The saturation field of the Kondo lattice model on the tetragonal lattice

Spin-½ electrons move on an infinite three-dimensional lattice. Each site i also has a localized spin ½, labelled i′. The bond vectors, in the lattice basis, are of two types:
  α (in the layers): (1,0,0), (0,1,0), with t = 1
  β (between layers): (0,0,1), with t = 0.8
Each site has six bonds.

  H = −Σ_bonds t T_ij + Σ_sites J_K S_i·S_i′,

with T_ij = Σ_σ (c†_iσ c_jσ + h.c.) and S_i the spin at i. Here J_K = 0.5. There is n = 1 electron per site. A field adds −ω times the total Sᶻ. What is the least ω = ω_c at which the state with all spins up is a ground state?

Bounds are rounded outwards (lower ones down, upper ones up), and Lanczos's values of Δ up; a tiny safety margin can shift even round values. Percentages come from the printed bounds.

A lower bound on ω_c. The polarized state cannot hop, and is an eigenstate of H with energy 0.125 per site. If one flipped spin changes H by Δ, a dilute gas of them wins for ω < −Δ. Apply S⁻_i, summed over the cells R with phase exp(ik·R) at k = (π, π, π). Lanczos's recursion from this state has the diagonal elements −0.25, −0.25, −0.25, −0.25, −0.25 and squared couplings 21.1825, ≈31.195, ≈32.785, ≈30.127. Numbers marked ≈ are rounded from exact fractions, which the later steps use. Two vectors give Δ = −0.25 − √(0 + 21.1825) ≤ −4.8524, and further ones −7.4872, −8.9694 and −9.7397.
A larger basis has every configuration, up to translation, that H reaches in a few steps from a flip within one site. With 130 of them, the lowest Δ is about −0.500 at k = (0, 0, 0), −2.408 at (0, 0, π/2), −3.298 at (0, 0, π), −4.058 at (0, π, 0), −6.765 at (0, π, π), −7.487 at (π, π, 0) and −9.812 at (π, π, π). At k = (π, π, π) the proved bounds are:
steps | configurations | ω_c is at least
1 | 8 | 4.8524
2 | 26 | 7.4969
3 | 64 | 8.9978
4 | 130 | 9.8123
6 | 378 | 10.5840
8 | 834 | 10.9186
The flip can also fall apart. A hole at k = (π, π, π) changes H by at most −5.7250, and a distant down electron at k = (0, 0, 0) by at most −5.7250, so ω_c ≥ 11.45, which is better.

An upper bound. Spread the terms of one cell of H − ωSᶻ over equivalent places in a cluster operator h, or in several (I, II, …). The whole is then a positive sum of symmetric copies of these, so if all spins up is lowest in each, it is an exact ground state. The table has the least ω for which this was proved, with each type of term's total shared equally and with the shares optimized. In equal sharing, each of several clusters counts once for every symmetric copy that it has per cell. Sites are named by position, so 100 is the site at (1,0,0).
row | sites | bonds | equal weights | optimized | excess over 11.45 | seconds
(a) | 000 010; 000 001 | 1α; 1β | 12.253 | 11.453 | 0.026% | 0.1
(b) | 000 001 010 | 1α 1β | 13.177 | 11.452 | 0.017% | 0.1
(c) | 000 001 010 011 | 2α 2β | 11.452 | 11.452 | 0.017% | 0.4
(d) | 000 001 010 100 | 2α 1β | 13.251 | 11.452 | 0.017% | 0.4

Row (a), with sites numbered from 1 as listed, has bonds α 12 in I and β 12 in II. At ω = 11.46, take
  h on I = −2 T_12 + 0.333(S_1·S_1′ + S_2·S_2′)/2 − 8.173(Sᶻ_1 + Sᶻ_2)/2 − 7.627(Sᶻ_1′ + Sᶻ_2′)/2.
  h on II = −0.8 T_12 + 0.167(S_1·S_1′ + S_2·S_2′)/2 − 3.287(Sᶻ_1 + Sᶻ_2)/2 − 3.833(Sᶻ_1′ + Sᶻ_2′)/2.
All spins up has −7.81675 and −3.51825. With Sᶻ lower by ½, 1, 3/2, … the lowest levels exceed that by about 0.002, 0.002, 3.76, 3.81, 7.53, 7.63, 11.72, 15.80 on I; 0.0009, 0.001, 1.60, 1.92, 3.54, 3.83, 5.48, 7.12 on II. So ω_c ≤ 11.46. The table's 11.453 has a separate certificate, not shown, with less rounded coefficients.

Result: 11.45 ≤ ω_c ≤ 11.452. So no larger complex can lie more than 0.002 per flip below the best of the trial states. The upper bound comes from row (b), by a separate certificate that is not shown.